Magnetization steps of spins 1/2 on a triangulated polyhedron with 15 vertices

All 15 sites have spin s = 1/2. H = Σ J Sᵢ·Sⱼ over 39 bonds:
J = 1 on the path 1–2–…–15, 1–3, 1–5, 1–6, 2–4, 2–5, 3–6, 4–6, 4–7, 4–8, 5–8, 5–9, 6–9, 7–9, 7–13, 7–14, 8–10, 8–14, 9–13, 10–12, 10–13, 10–14, 11–14, 11–15, 12–15, 13–15
Bound the lowest energy E(S) of each total spin. With M the total Sᶻ, which M are provably the ground state's in H − hM?

Bounds on E(S) are rounded outwards (lower ones down, upper ones up), and the largest ε is rounded up. Gaps, steps and percentages come from the printed numbers.

The polarized state has E(15/2) = 39×0.25 = 9.75. A magnon Σ uᵢS⁻ᵢ lowers this by ε if εuᵢ = Σⱼ J sⱼ(uᵢ − uⱼ). Here Σⱼ J sⱼ is 2 on {1,2,3,11,12,15} and 3 on {4…10,13,14}, which leads to ε(ε − 3)²(ε² − 3ε + 1)(ε² − 5ε + 5)(ε² − 6ε + 17/2)²(ε² − (13/2)ε + 19/2)² = 0. The largest ε is the top root of ε² − (13/2)ε + 19/2, just under 4.2808 (2-fold). Magnons are bosons whose hard cores and SᶻSᶻ repulsion (J > 0) only raise the energy, so E(15/2 − k) ≥ 9.75 − 4.2808k, and ε is the saturation field.

For S = 7/2, split H − 3M into solvable pieces, whose minima add up to a lower bound. S(A) sums the spins on the sites A. M′ is a piece's own M:
  0.5 S(1,2,5)² − 1.5M′ is least at spin 1/2: 0.5×0.75 − 1.5×(1/2) = −0.375; likewise S(1,3,6)², S(2,3,4)², S(10,11,12)², S(11,14,15)² and S(12,13,15)²
  0.5 S(4,5,8)² − 0.75M′ is least at spin 1/2: 0.5×0.75 − 0.75×(1/2) = 0; likewise S(4,6,7)², S(5,6,9)², S(7,13,14)², S(8,10,14)² and S(9,10,13)²
  0.5 S(7,8,9)² − 1.5M′ is least at spin 1/2: 0.5×0.75 − 1.5×(1/2) = −0.375
The pieces' fields total 2×1.5 = 3 on 1, 2, 3, 11, 12, 15; 1.5 + 2×0.75 = 3 on 4…10, 13, 14. Subtract the squares' s(s+1) terms, 14.625. The sum is −6×0.375 − 0.375 − 14.625 = −17.25, so at M = S, E(S) ≥ −17.25 + 3S.

A moment bound minimizes ⟨H⟩ requiring only ⟨O†O⟩ ≥ 0 for spin polynomials O of a given degree, and that S² acts as S(S+1) in the moments used. From degree 2 it also uses two facts about a sector's lowest state: ⟨[H, Sᵢ·Sⱼ×Sₖ]⟩ = 0, and ⟨[O, [H, O]]⟩ ≥ 0 for O = Σ c Sᵢ·Sⱼ. At S = 7/2 the sizes are 15 (<0.1 s) and 401 (0.8 s) moments. Certified bounds on E(S), with the pieces retuned for each S:
S | multiplets | magnons ≥ | pieces ≥ | degree 1 ≥ | degree 2 ≥ | trial ≤
13/2 | 14 | 5.469 | 5.250 | −2.782 | 5.367 | 5.470
11/2 | 90 | 1.188 | 0.750 | −6.011 | 1.563 | 1.736
9/2 | 350 | −3.093 | −3.750 | −8.704 | −1.562 | −1.313
7/2 | 910 | −7.374 | −6.750 | −10.880 | −4.070 | −3.695
5/2 | 1638 | −11.654 | −9.750 | −12.554 | −5.992 | −5.698
3/2 | 2002 | −15.935 | −9.750 | −13.741 | −7.351 | −6.979
1/2 | 1430 | −20.216 | −9.750 | −14.449 | −8.115 | −7.848

Relative to the spectrum's width, about 9.75 + 7.848 = 17.598, the worst gaps to the trial energies are 70% for magnons (at S = 1/2), 23% for pieces (at S = 5/2), 47% for degree 1 (at S = 13/2) and 2.1% for degree 2 (at S = 7/2).

M = S is lowest wherever its trial energy − hS is below the lower bound − hS′ of every other spin S′. That proves these steps below saturation:
  M = 1/2 between h = 0 and −7.351 + 7.848 = 0.497
  M = 9/2 between h = −1.313 + 4.07 = 2.757 and 1.563 + 1.313 = 2.876
  M = 11/2 between h = 1.736 + 1.562 = 3.298 and 5.469 − 1.736 = 3.733
  M = 13/2 between h = 5.47 − 1.563 = 3.907 and 9.75 − 5.47 = 4.28
The widest of these, at 1/15 of the full M, spans 12% of the saturation field. The table leaves M = 3/2, 5/2 and 7/2 undecided.